A band-filling lower bound for the Kondo lattice model on the square lattice with flux π at n = 2/3

Spin-½ electrons move on an infinite two-dimensional lattice with sites A and B in each cell. Each site i also has a localized spin ½, labelled i′. Each cell's bonds, with the far end's cell offset in brackets, are of two types:
  α: A–B, B–A(1,0), with t = 1
  β: A–A(0,1), with t = 1; B–B(0,1), with t = −1
Each site has four bonds.

  H = −Σ_bonds t T_ij + Σ_sites J_K S_i·S_i′,

with T_ij = Σ_σ (c†_iσ c_jσ + h.c.), n_i = n_i↑ + n_i↓ and S_i the spin at i. Here J_K = 1. There are n = 2/3 electrons per site, or 4/3 per cell, and e is the ground-state energy per site. How well does Pauli's principle for composite fermions bound e?

Bounds are rounded outwards (lower ones down, upper ones up), and a tiny safety margin can shift even round values. Gaps and percentages come from the printed numbers.

All sites are equivalent, so a ground state averaged over lattice symmetries and spin rotations has ⟨n_iσ⟩ = 1/3. Let F_i = (S_i′·σ)c_i, with σ the Pauli matrices, and y = S_i·S_i′. Summed over spin, c†F = 2y and F†F = (3/4)n_i − 2y. The mean anticommutators are 1 for c and 3/4 − 2⟨y⟩ for F, with no cross term, and ⟨y⟩ ≥ −1/2 makes the latter at most 7/4. For any μ and λ, H − (μ − 3λ/4)N is a quadratic form in (c, F), and each level ε of the hopping matrix gives it the block [[ε − μ, 0.25 + λ/2], [0.25 + λ/2, λ]]. Since 0 ≤ A†A ≤ {A, A†} for any sum A of these operators, the matching block of occupations lies between 0 and diag(1, 7/4). Its least energy f is the sum of the negative eigenvalues of that diagonal matrix times the form's block. They solve E² − τE + D = 0, with τ the product's trace and D its determinant. With both spins,
  e ≥ (2/3)μ − 0.5λ + 2 avg f(ε),
where avg is the mean over the levels.

At wave vector k the levels solve ε² − 4 − 2 cos k₁ − 2 cos 2k₂ = 0. Let w sum the products of t over the walks of j steps from A to each site. By j:
    1: 1 on B(−1,0), A(0,−1), B, A(0,1). Σw² = 4.
    2: 4 on A; 1 on A(−1,0), A(0,−2), A(0,2), A(1,0). Σw² = 20.
    3: 5 on B(−1,0), A(0,−1), B, A(0,1); 1 on B(−2,0), B(−1,−2), A(−1,−1), A(−1,1), B(−1,2), A(0,−3), B(0,−2), B(0,2), A(0,3), A(1,−1), B(1,0), A(1,1). Σw² = 112.
    4: 20 on A; 8 on A(−1,0), A(0,−2), A(0,2), A(1,0); 2 on A(−1,−2), A(−1,2), A(1,−2), A(1,2); 1 on A(−2,0), A(0,−4), A(0,4), A(2,0). Σw² = 676.
    5: 28 on 4 sites; 10 on 8 sites; 9 on 4 sites; 2 on 8 sites; 1 on 12 sites. Σw² = 4304.
    6: 112 on A; 57 on 4 sites; 24 on 4 sites; 12 on 4 sites; 3 on 8 sites; 1 on 4 sites. Σw² = 28496.
The moment M_j = avg ε^j is (−1)^j w at the start, and M_2j = Σw². So M_2 = 4, M_4 = 20, M_6 = 112 and M_8 = 676, and odd ones vanish.

A site's |t| add up to 4, so x = ε/4 lies in [−1, 1], and any polynomial p(x) ≤ f there gives a bound. It suffices that p ≤ 0, p ≤ τ and p² − τp + D ≥ 0, which exact root isolation confirms. The mean of x^j is M_j/4^j.
  μ = −0.8, λ = 0: τ = ε + 0.8, D = −0.109375, p = −1.774x² + 1.29x − 0.284, and −8/15 + 2(−0.284 − 1.774 × 0.25) gives e ≥ −1.9884.
  μ = −1.7, λ = 0: τ = ε + 1.7, D = −0.109375, p = −1.498x⁴ + 1.613x³ − 0.482x² + 0.092x − 0.064, and −17/15 + 2(−0.064 − 0.482 × 0.25 − 1.498 × 0.078125) gives e ≥ −1.7364.
  μ = −1.6, λ = 0: τ = ε + 1.6, D = −0.109375, p = 1.858x⁶ − 1.18x⁵ − 2.59x⁴ + 2.339x³ − 0.427x² + 0.054x − 0.074, and −16/15 + 2(−0.074 − 0.427 × 0.25 − 2.59 × 0.078125 + 1.858 × 7/256) gives e ≥ −1.7313.
For the last, with each entry rounded from its exact value:
ε | τ | D | roots | f | p
−4 | −2.400 | −0.109 | −2.445, 0.045 | −2.445 | −2.446
−3 | −1.400 | −0.109 | −1.474, 0.074 | −1.474 | −1.550
−2 | −0.400 | −0.109 | −0.586, 0.186 | −0.586 | −0.596
−1 | 0.600 | −0.109 | −0.147, 0.747 | −0.147 | −0.159
0 | 1.600 | −0.109 | −0.066, 1.666 | −0.066 | −0.074
1 | 2.600 | −0.109 | −0.041, 2.641 | −0.041 | −0.061
2 | 3.600 | −0.109 | −0.030, 3.630 | −0.030 | −0.031
3 | 4.600 | −0.109 | −0.024, 4.624 | −0.024 | −0.056
4 | 5.600 | −0.109 | −0.019, 5.619 | −0.019 | −0.020

Upper bounds come from trial states. Uncorrelated sites, filled at random so as to minimize just the on-site terms, have energy −0.5. A Fermi sea among frozen local spins (hardly any net spin) gives e ≤ −1.5148. Separate strips holding 3/4 of the bonds, in matrix-product states of bond dimension 50, give e ≤ −1.3871. A gap is the distance from a lower bound to −1.5148, relative to the energy −0.5 + 1.5148 = 1.0148 gained over the uncorrelated sites.

Higher degrees use longer walks:
highest degree allowed | μ | λ | lower bound | gap | seconds
2 | −0.8 | 0 | −1.9884 | 47% | 0.1
4 | −1.7 | 0 | −1.7364 | 22% | 0.1
6 | −1.6 | 0 | −1.7313 | 21% | 0.2
8 | −1.6 | 0.02 | −1.6946 | 18% | 0.2
12 | −1.62 | 0.02 | −1.6890 | 17% | 0.2
16 | −1.62 | 0.02 | −1.6882 | 17% | 0.4
24 | −1.62 | 0.02 | −1.6881 | 17% | 1

Bounding the two parts of H separately gives −1.5037 for the free band (at degree 24) and −0.5 for the on-site term, or −2.0037 together, a gap of 48%. The table's last row closes 65% of that. With λ = 0, which leaves out the identity for F†F, degree 24 gives −1.7090 in place of −1.6881.

Anderson's bound instead spreads one cell of H − μN over equivalent terms of an operator h on the sites A00 B00 A01 B01, numbered from 1, and takes its lowest level over all particle numbers. Symmetries may change signs of c, so within a type a hopping on a bond of opposite t counts with a minus sign. Sites are named by position, so B10 is site B of cell (1,0). The best weights, at μ = −2.49, round to
  h = −2(T_12 + T_34)/2 − T_13 + T_24 + (S_1·S_1′ + S_3·S_3′)/2 + (S_2·S_2′ + S_4·S_4′)/2 + 2.49(n_1 + n_3)/2 + 2.49(n_2 + n_4)/2.
With 0, 1, 2, … electrons the lowest levels are about 0.00, −0.48, −0.857, −0.859, −0.74, 1.63, 4.12, 6.99, 9.96. The proved minimum gives e ≥ [−0.8586 − 2.49 × 4/3]/2 = −2.0893. A separate certificate, not shown, has less rounded coefficients, and its own minimum over all particle numbers gives −2.0890.
Below, n varies, and new upper bounds are from mean-field states.
n | separate parts | degree 24 | cluster | upper bound
1/4 | −0.8341 | −0.7588 | −0.8603 | −0.6633
1/2 | −1.5633 | −1.3639 | −1.6734 | −1.2060
2/3 | −2.0037 | −1.6881 | −2.0890 | −1.5148
3/4 | −2.2068 | −1.8233 | −2.2968 | −1.6545
1 | −2.6670 | −2.0494 | −2.8614 | −1.9353
The cluster never beats the degree-24 bound here.

Result: −1.6881 ≤ e ≤ −1.5148, a gap of 17%. The lower bound comes from band filling at degree 24, by a separate certificate that is not shown.